A ground-state bootstrap for a spin-½ chain with XIX, YY and Z terms

Each site n ∈ ℤ has a spin ½, with Pauli matrices Xₙ, Yₙ, Zₙ, and

H = Σₙ [−XₙXₙ₊₂ + 1.5 YₙYₙ₊₁ − Zₙ].

Without a trial state, bound ⟨YₙYₙ₊₁⟩ and the energy per site, e, in every translation-invariant ground state.

Bounds are rounded outwards (lower ones down, upper ones up). Widths and percentages come from the printed bounds.

A ground state is stationary and no local operator A can lower its energy, so ⟨[H, A]⟩ = 0 and ⟨A†[H, A]⟩ ≥ 0. Here

[H, Xₙ] = 2i(−Yₙ − 1.5Yₙ₋₁Zₙ − 1.5ZₙYₙ₊₁),
[H, Yₙ] = 2i(Xₙ − Xₙ₋₂Zₙ − ZₙXₙ₊₂),
[H, Zₙ] = 2i(1.5Yₙ₋₁Xₙ + 1.5XₙYₙ₊₁ + Xₙ₋₂Yₙ + YₙXₙ₊₂).

A semidefinite program over locally translation-invariant density matrices on four spins gives only ⟨YₙYₙ₊₁⟩ ≥ −1. Each line adds one equation, or the real part of one inequality, rescaled and with its strings translated to the origin. It was picked for its gain and brevity, from up to 12 violated ones tried at that step. Its value at the previous optimum and the program's new bound follow. Any last steps that gained almost nothing are left out.
- A = X₁Y₂: ⟨3Z₁ − 2X₁X₂ + 2Y₁Y₂ + 2X₁X₂Z₃ + 3Y₁Z₂Y₃ + 2X₁Z₂X₄⟩ = 0 (was −2.00), and now ⟨YₙYₙ₊₁⟩ ≥ −0.965.
- A = Y₁ + iX₂ − 2Y₂: ⟨15Z₁ + 2X₁X₂ − 4Y₁Y₂ + 20X₁X₃ + 3Y₁Z₂Y₃ − 2Z₁X₂X₃ − 2X₁Z₃X₄⟩ ≥ 8 (was 6.04), and now ⟨YₙYₙ₊₁⟩ ≥ −0.959.

Starting afresh from ⟨YₙYₙ₊₁⟩ ≤ 1:
- A = 3X₁ + iZ₁Y₂: ⟨10Z₁ − 30Y₁Y₂ + 4X₁X₃ − 9Y₁Y₃⟩ ≥ 9 (was −39.00), and now ⟨YₙYₙ₊₁⟩ ≤ 0.159.
- A = 2X₁ + iY₁ − X₂: ⟨15Z₁ + 2X₁X₂ − 28Y₁Y₂ − 12Z₁Z₂ + 4X₁X₃ + 3Y₁Z₂Y₃ − 2Z₁X₂X₃ − 2X₁Z₃X₄⟩ ≥ 8 (was −0.50), and now ⟨YₙYₙ₊₁⟩ ≤ 0.102.
- A = 2X₁ + iY₁ + X₂: ⟨9Z₁ − 2X₁X₂ − 32Y₁Y₂ + 12Z₁Z₂ + 4X₁X₃ − 3Y₁Z₂Y₃ + 2Z₁X₂X₃ + 2X₁Z₃X₄⟩ ≥ 8 (was −2.44), and now ⟨YₙYₙ₊₁⟩ ≤ 0.044.
- A = 2X₁ + iY₁: ⟨5Z₁ − 12Y₁Y₂ + 2X₁X₃⟩ ≥ 4 (was 3.59), and now ⟨YₙYₙ₊₁⟩ ≤ 0.027.

Starting afresh from e ≤ 2.017:
- A = Z₁ − 2iX₁Y₂: ⟨8Z₁ − 15Y₁Y₂ + 10X₁X₃ − 6Y₁Y₃⟩ ≥ 6 (was −24.63), and now e ≤ 0.020.
- A = 2X₁X₂ + Z₁Z₂: ⟨8Z₁ − 15Y₁Y₂ + 4X₁X₃ + 12Y₁Y₃⟩ ≥ 0 (was −12.48), and now e ≤ −0.359.
- A = X₁X₂ + iY₁X₂ − 2Y₁Y₂: ⟨20Z₁ − 6Y₁Y₂ − 6Z₁Z₂ + 18X₁X₃ − 4X₁Z₂X₃ + 3Z₁Y₂Y₃ − 4X₁X₃Z₄⟩ ≥ 6 (was −3.18), and now e ≤ −0.379.

The state may be averaged over complex conjugation and over the Pauli strings that commute with H, which settles many equations. With the remaining ones that fit the window (for single strings A within it), and the inequalities of all A on k adjacent spins, the bounds are as follows. Widths are those of e, relative to the estimate |e| ≈ 1.76075 from the trial state below.

spins | k | equations | ⟨YₙYₙ₊₁⟩ | e | width / |e| | time
3 | 1 | 0 | −0.990 to 0.109 | −2.028 to −0.999 | 58% | 0.04 s
4 | 2 | 2 | −0.924 to −0.087 | −1.894 to −1.113 | 44% | 0.08 s
5 | 3 | 12 | −0.853 to −0.276 | −1.808 to −1.376 | 25% | 0.4 s
6 | 3 | 56 | −0.836 to −0.303 | −1.808 to −1.401 | 23% | 6 s

A matrix-product state of bond dimension 32 has ⟨YₙYₙ₊₁⟩ = −0.8127 and proves e ≤ −1.76075. On six spins:

conditions | ⟨YₙYₙ₊₁⟩
equations only | −0.838 to 0.897
equations, k = 1 | −0.838 to −0.047
equations, k = 2 | −0.838 to −0.138
equations, k = 3 | −0.836 to −0.303
e ≤ −1.76075 only | −0.906 to −0.564
equations, k = 3, e ≤ −1.76075 | −0.828 to −0.675

The interval from commutators, of width 0.533, is 1.6 times wider than the one from the trial energy, of width 0.342. On six spins positivity alone gives e ≥ −1.808, and commutators add nothing to these digits. Without a trial state, the best bounds are −0.836 ≤ ⟨YₙYₙ₊₁⟩ ≤ −0.303 and −1.808 ≤ e ≤ −1.401. They come from the first table's row for six spins. The programs' certificates are not printed.